Is there a gap in a qubit chain with the moves 001 ↔ 100 and 011 ↔ 101 ↔ 110?

Each site of an infinite chain has the states |0⟩, |1⟩, and H = Σhᵢ, where hᵢ acts on 3 consecutive sites as P₁ + P₂ + (1/2)P₃, with orthogonal projectors on
P₁: 2|001⟩ + 3|100⟩
P₂: 3|011⟩ − 2|101⟩ − |110⟩
P₃: |111⟩
Bound Δ, the infimum of the positive spectrum over all finite defects and domain walls between zero-energy states.

All bounds are rounded outwards (lower ones down, upper ones up). The percentage width comes from the printed bounds, as does the percentage after “at least”, which is rounded down.

The moves conserve the count N(1). Up to period 3, the repeating pattern on which no term acts is 0.

Upper bounds. H maps a finite defect in such patterns only to other shapes and positions of it, and any positive level among these is at least Δ (z is the Bloch phase per step, tried at ±1). A search of hundreds of defects for low levels gave this example:
- …000 1 000… only hops, in steps of 2. On it 13H = 13 + 6z + 6z⁻¹. At z = −1 this is 1/13.

On 4 sites, h₁+h₂ splits the strings on which it acts into connected classes:
0001 0100 (and 1 more with this spectrum): [[4,6], [6,9]]/13, eigenvalues 0, 1
0011 0101 0110 1001 1010 1100: [[173,−78,−39,84,0,0], [−78,52,26,0,0,0], [−39,26,130,0,−78,−39], [84,0,0,182,0,84], [0,0,−78,0,52,26], [0,0,−39,84,26,139]]/182, characteristic polynomial x²(x − 1)²(33124x² − 66248x + 16357), eigenvalues 0 (×2), 0.289, 1 (×2), 1.71
0111 1011 1101 1110: [[16,−6,−3,0], [−6,13,−4,−3], [−3,−4,5,2], [0,−3,2,8]]/14, characteristic polynomial 784x⁴ − 2352x³ + 2204x² − 692x + 49, eigenvalues 0.0986, 0.438, 0.965, 1.50
1111: 1

On 5 sites, h₁+h₂+h₃ has these classes:
00001 00100 10000: [[4,6,0], [6,13,6], [0,6,9]]/13, eigenvalues 0, 7/13, 19/13
00010 01000: [[4,6], [6,9]]/13, eigenvalues 0, 1
the 10 strings connected to 00011: characteristic polynomial x²(13x − 7)²(x − 1)(13x − 19)²(16562x³ − 66248x² + 73666x − 16357), eigenvalues 0 (×2), 0.294, 7/13 (×2), 1, 19/13 (×2), …
the 10 strings connected to 00111: eigenvalues 0.0879, 0.171, 0.298, 0.597, …
01111 10111 11011 11101 11110: [[23,−6,−3,0,0], [−6,20,−4,−3,0], [−3,−4,14,−4,−3], [0,−3,−4,12,2], [0,0,−3,2,15]]/14, characteristic polynomial (14x − 17)(2x − 3)(196x³ − 644x² + 577x − 144), eigenvalues 0.425, 0.866, 17/14, 3/2, …
11111: 3/2

Lower bounds. Let εₘ be the least nonzero level of m consecutive terms with open ends. Terms more than 2 apart commute, so their products are ≥ 0, and ‖h‖ ≤ 1. Squaring the block and adding its translates, as Knabe did, then gives Δ ≥ (mεₘ − 2²)/(m − 2), which no length below makes positive. More flexibly, a semidefinite program makes Σᵢⱼhᵢhⱼ/(m − |i − j|) − γΣhᵢ/m + Y⊗1 − 1⊗Y ≥ 0 on the block, where Y acts on the excited states of m − 1 terms, within each class of strings that they connect. Over all translates Y cancels and only distant products are missing, so H² ≥ γH and Δ ≥ γ.
m | largest matrix | εₘ ≥ | in the class of | unknowns in Y | γ | seconds
3 | 10 | 0.0879 | 00111 | 23 | fails (≈ −0.25) | 0.04
4 | 20 | 0.1364 | 000111 | 111 | fails (≈ −0.031) | 0.05
5 | 35 | 0.1083 | 0000111 | 449 | 0.0769230 | 0.2
6 | 70 | 0.1108 | 00000111 | – | not run | 0.02
7 | 126 | 0.0944 | 000000111 | – | not run | 0.04
8 | 252 | 0.0937 | 0000000111 | – | not run | 0.3

What mattered at m = 5. Each version of that inequality is limited by a worst block state (uncertified), whose products at distance 0, 1, … add up to about the best γ, in units of its energy. With Y = 0 it has 13, 10, 34, 20, 23% of its energy on successive terms, whereas Y forces equal shares.
version | % of its energy in the leading parts of h | products by distance | γ
Y = 0 | P₂: 54, P₁: 45, P₃: 1 | 0.995, −0.424, −0.875, 0.007, 0.024 | none
no products beyond distance 2 | P₁: 50, P₂: 44, P₃: 6 | 0.968, −0.331, −0.704 | none
full | P₁: 100 | 1.0000, ≈0, −0.9231, ≈0, ≈0 | 0.0769230

So 0.0769230 ≤ Δ ≤ 1/13, a width of under 0.001% of the upper bound. The level ε₈ exceeds Δ by at least 21%.